An SU(N) antiferromagnet on a graph of six sites and ten bonds

Each site has one of N colours A, B, …, and Pᵢⱼ swaps two sites. Enclose the lowest eigenvalue E₀ of
  (a) H = 3P₁₂ + P₁₃ + P₂₄ + P₂₅ + 2P₃₄ + 2P₃₅ + 2P₃₆ + 2P₄₅ + 2P₄₆ + 2P₅₆, with N = 3
  (b) H = P₁₂ + P₁₃ + P₂₄ + P₂₅ + P₃₄ + P₃₅ + P₃₆ + P₄₅ + P₄₆ + P₅₆, with N = 3
  (c) H = P₁₂ + 2P₁₃ + P₂₄ + P₂₅ + 3P₃₄ + 3P₃₅ + P₃₆ + 2P₄₅ + P₄₆ + P₅₆, with N = 3

Bounds are rounded outwards (lower ones down, upper ones up). Percentages come from the rounded numbers as printed.

(a) Each swap is ±1, so E₀ ≥ −18. A group of sites is classified by Young diagrams of at most N rows, written by their row lengths. The sum of the swaps of a new site with the group equals the content of the new box, its column minus its row (Jucys and Murphy). Too few colours forbid the lowest contents. All the swaps within a group add up to the sum of its contents. The swaps of two new sites with a group add up to their two contents minus their own swap, which must be 1 if their boxes share a row and −1 if they share a column. Split H into the left sides of
  (2/3)(P₁₂ + P₁₃ + P₂₄ + P₃₄) ≥ −4/3: adding 1 and 4 to {2, 3} gives at least 1 − 2 − 1 from (1, 1), −1 + 0 − 1 from (2)
  (1/3)(P₁₂ + P₁₃ + P₂₅ + P₃₅) ≥ −2/3: adding 1 and 5 to {2, 3} gives at least 1 − 2 − 1 from (1, 1), −1 + 0 − 1 from (2)
  (1/3)(P₁₂ + P₂₄ + P₂₅) ≥ −2/3: site 2's box has content at least 1 − N = −2
  (1/3)(P₃₅ + P₃₆ + P₄₅ + P₄₆) ≥ −2/3: adding 3 and 4 to {5, 6} gives at least 1 − 2 − 1 from (1, 1), −1 + 0 − 1 from (2)
  (1/3)(P₂₅ + P₄₅ + P₅₆) ≥ −2/3: site 5's box has content at least −2
  (1/3)(P₃₆ + P₄₆ + P₅₆) ≥ −2/3: site 6's box has content at least −2
  (4/3)(P₃₄ + P₃₅ + P₃₆ + P₄₅ + P₄₆ + P₅₆) ≥ −8/3: the narrowest diagram has contents 0, −1, −2, 1
  (5/3)P₁₂ ≥ −5/3
The shared terms add up: 5/3 + 2/3 + 1/3 + 1/3 = 3 for P₁₂; 2/3 + 1/3 = 1 for P₁₃, P₂₄; 2/3 + 4/3 = 2 for P₃₄; 1/3 + 1/3 + 1/3 = 1 for P₂₅; 1/3 + 1/3 + 4/3 = 2 for P₃₅, P₃₆, P₄₅, P₄₆, P₅₆. So E₀ ≥ −9.

For an upper bound, take the antisymmetric states of colours ABC on sites 1, 2 and 3; ABC on sites 4, 5 and 6. A swap is −1 within a group, and between groups its mean is the chance that the two colours agree. So ⟨H⟩ = 3·(−1) − 1 + 1/3 + 1/3 + 2·(1/3) + 2·(1/3) + 2·(1/3) + 2·(−1) + 2·(−1) + 2·(−1) = −22/3 ≤ −7.3333.

Hence −9 ≤ E₀ ≤ −7.3333, a gap of 13% of the trial energy's depth below the spectrum's mean (at 6). Numerically (uncertified) E₀ ≈ −7.7685, so the lower bound has 74% of the slack.

(b) Each swap is ±1, so E₀ ≥ −10. Split H into the left sides of
  (1/2)(P₁₂ + P₁₃ + P₂₄ + P₃₄) ≥ −1: adding 1 and 4 to {2, 3} gives at least 1 − 2 − 1 from (1, 1), −1 + 0 − 1 from (2)
  (1/2)(P₁₂ + P₁₃ + P₂₅ + P₃₅) ≥ −1: adding 1 and 5 to {2, 3} gives at least 1 − 2 − 1 from (1, 1), −1 + 0 − 1 from (2)
  (1/2)(P₂₄ + P₂₅ + P₄₆ + P₅₆) ≥ −1: adding 2 and 6 to {4, 5} gives at least 1 − 2 − 1 from (1, 1), −1 + 0 − 1 from (2)
  (1/2)(P₃₄ + P₃₆ + P₄₅ + P₅₆) ≥ −1: adding 3 and 5 to {4, 6} gives at least 1 − 2 − 1 from (1, 1), −1 + 0 − 1 from (2)
  (1/2)(P₃₅ + P₃₆ + P₄₅ + P₄₆) ≥ −1: adding 3 and 4 to {5, 6} gives at least 1 − 2 − 1 from (1, 1), −1 + 0 − 1 from (2)
Here 1/2 + 1/2 = 1 for P₁₂, P₁₃, P₂₄, P₃₄, P₂₅, P₃₅, P₄₆, P₅₆, P₃₆, P₄₅. So E₀ ≥ −5.

For an upper bound, take the antisymmetric states of colours ABC on sites 1, 2 and 3; ABC on sites 4, 5 and 6. So ⟨H⟩ = −1 − 1 + 1/3 + 1/3 + 1/3 + 1/3 + 1/3 − 1 − 1 − 1 = −10/3 ≤ −3.3333.

Hence −5 ≤ E₀ ≤ −3.3333, a gap of 25% of the trial energy's depth below the spectrum's mean (at 10/3). Numerically E₀ ≈ −4.2924, so the upper bound has 58% of the slack.

(c) Each swap is ±1, so E₀ ≥ −16. Split H into the left sides of
  P₁₂ + P₂₄ + P₂₅ + P₁₃ + P₃₄ + P₃₅ ≥ −3: adding 2 and 3 to {1, 4, 5} gives at least 1 + 2 − 1 from (1, 1, 1), 0 − 2 − 1 from (2, 1), −1 + 0 − 1 from (3)
  P₁₃ + P₃₄ + P₃₅ ≥ −2: site 3's box has content at least −2
  P₃₄ + P₃₅ + P₃₆ + P₄₅ + P₄₆ + P₅₆ ≥ −2: the narrowest diagram has contents 0, −1, −2, 1
  P₄₅ ≥ −1
Here 1 + 1 = 2 for P₄₅, P₁₃; 1 + 1 + 1 = 3 for P₃₄, P₃₅. So E₀ ≥ −8.

For an upper bound, take the antisymmetric states of colours AB on sites 1 and 2; ABC on sites 3, 4 and 5; B on site 6. So ⟨H⟩ = −1 + 2·(1/3) + 1/3 + 1/3 + 3·(−1) + 3·(−1) + 1/3 + 2·(−1) + 1/3 + 1/3 = −20/3 ≤ −6.6666.

Hence −8 ≤ E₀ ≤ −6.6666, a gap of 11% of the trial energy's depth below the spectrum's mean (at 16/3). Numerically E₀ ≈ −7.4721, so the upper bound has 60% of the slack.